Bounds on the magnetization of the Kondo lattice model on the two-leg ladder at n = 1/2

Spin-½ electrons move on an infinite one-dimensional lattice with sites A and B in each cell. Each site i also has a localized spin ½, labelled i′. Each cell's bonds, with the far end's cell offset in brackets, are of two types:
  α (legs): A–A(1), B–B(1), with t = 1
  β (rungs): A–B, with t = 0.7
Each site has three bonds.

  H = −Σ_bonds t T_ij + Σ_sites J_K S_i·S_i′,

with T_ij = Σ_σ (c†_iσ c_jσ + h.c.), n_i = n_i↑ + n_i↓ and S_i the spin at i. Here J_K = 1. There are n = 1/2 electrons per site, or 1 per cell. Let m be twice the total Sᶻ per site, and e(m) the lowest energy per site at that m. How large can m be in a ground state, with and without a field term −b m?

Bounds are rounded outwards (lower ones down, upper ones up), the lines' intercepts down and trial values Φ up. Percentages come from the printed numbers, and the percentage of saturation is rounded up.

Lower bounds come from Anderson's argument. In a symmetry-averaged state equivalent terms have equal means, so one cell of H − μ Σ n_i − 2bSᶻ has the same mean as any cluster operator h with the same total coefficient for each type of term. That mean is at least the lowest level of h over all particle numbers. All sites are equivalent. The coefficients are optimized on the sites A0 B0 A1, and then on A0 A1 B1 A2, there with T_ij and S_i·S_j allowed on further pairs, in 0.8 s a point. Sites are named by position, so B1 is site B of cell 1. Upper bounds are from matrix-product states of bond dimension up to 56. The gap between the two is given relative to the energy 0.715 that the lowest trial state gains over uncorrelated sites, filled at random so as to minimize just the on-site terms. These have energy −0.375.

At m = 1/6, with sites numbered from 1 as listed, the coefficients on three sites, at μ = −2.37 and b = 0, round to
  h = −2 T_13 − 0.7 T_12 + 0.97 S_1·S_1′ + 0.3 S_2·S_2′ + 0.73 S_3·S_3′ + 2.49 n_1 + 0.46 n_2 + 1.79 n_3 − 0.03 Sᶻ_1 + 0.03 Sᶻ_2 − 0.01 Sᶻ_1′ + 0.01 Sᶻ_2′.
With 0, 1, 2, … electrons the lowest levels are about −0.01, −0.573, −0.576, −0.002, 0.90, 4.73, 9.47. The proved minimum gives e ≥ [−0.5757 − 2.37]/2 ≥ −1.473. A separate certificate, not shown, has less rounded coefficients, and its own minimum over all particle numbers gives −1.472.

At m = 7/6, the coefficients on three sites, at μ = −2.01 and b = 0.99, round to
  h = −2 T_13 − 0.7 T_12 + 1.19 S_1·S_1′ + 0.81 S_3·S_3′ + 2.25 n_1 + 0.23 n_2 + 1.54 n_3 − 1.62 Sᶻ_1 − 0.93 Sᶻ_2 − 1.41 Sᶻ_3 − 1.99 Sᶻ_1′ − 1.97 Sᶻ_3′.
The levels are about −1.98, −2.934, −2.936, −2.921, −1.97, 1.55, 6.06. The proved minimum gives e ≥ [−2.9360 − 2.01 + 0.99 × 7/3]/2 = −1.318. A separate certificate with less rounded coefficients gives −1.317.

The table's other lower bounds, including all those on 4 sites, come from separate certificates that are not shown. Unless stated otherwise, what follows uses the better lower bound in each row. Full polarization is m = 3/2. Each certificate holds at every m, as a line of slope b below e(m).
m | lower bound, 3 sites | lower bound, 4 sites | upper bound | gap | the better bound's line
0 | −1.472 | −1.385 | −1.090 | 41% | −1.385
1/6 | −1.472 | −1.383 | −1.083 | 42% | −1.385 + 0.012m
1/2 | −1.470 | −1.379 | −1.077 | 42% | −1.389 + 0.02m
5/6 | −1.439 | −1.369 | −1.066 | 42% | −1.396 + 0.032m
1 | −1.379 | −1.363 | −1.022 | 48% | −1.759 + 0.396m
7/6 | −1.317 | −1.160 | −0.951 | 29% | −2.735 + 1.35m
3/2 | −0.935 | −0.664 | −0.550 | 16% | –
At full polarization any large enough b will do, so no line is listed.

Without a field, no line may lie above a trial energy at the ground state's m. Here the state with m = 0 reaches −1.090, so m ≤ (−1.090 + 2.735)/1.35 ≤ 1.22. That is 82% of saturation at most. By convexity and spin reversal e(0) is the minimum, so full polarization costs at least −0.664 + 1.090 = 0.426 and at most −0.550 + 1.385 = 0.835 per site. To beat the state with m = 7/6, saturation needs b ≥ (−0.664 + 0.951)/(1/3) ≥ 0.861.

In a field, m minimizes e − bm. A line a + sm and a trial value Φ of e − bm then require a + (s − b)m ≤ Φ.
  At b = 0.3 the state with m = 1 reaches −1.322, so m ≤ (−1.322 + 2.735)/(1.35 − 0.3) ≤ 1.35.
  At b = 0.5 the state with m = 7/6 reaches −1.534, so m ≥ (−1.534 + 1.385)/(0.012 − 0.5) ≥ 0.30 and m ≤ (−1.534 + 2.735)/(1.35 − 0.5) ≤ 1.42.
  At b = 0.8 the state with m = 7/6 reaches −1.884, so m ≥ (−1.884 + 1.396)/(0.032 − 0.8) ≥ 0.63.
  At b = 1.1 the state with m = 7/6 reaches −2.234, so m ≥ (−2.234 + 1.396)/(0.032 − 1.1) ≥ 0.78.

Convexity also brackets the field that holds a given m between chords (lower limits under 0.01 are left out):
  m = 1/6: b ≤ (−0.951 + 1.383) ≤ 0.44
  m = 1/2: b ≤ (−0.951 + 1.379)/(2/3) ≤ 0.65
  m = 5/6: b ≤ (−0.550 + 1.369)/(2/3) ≤ 1.23
  m = 1: b ≤ (−0.550 + 1.363)/0.5 ≤ 1.63
  m = 7/6: b ≤ (−0.550 + 1.160)/(1/3) ≤ 1.83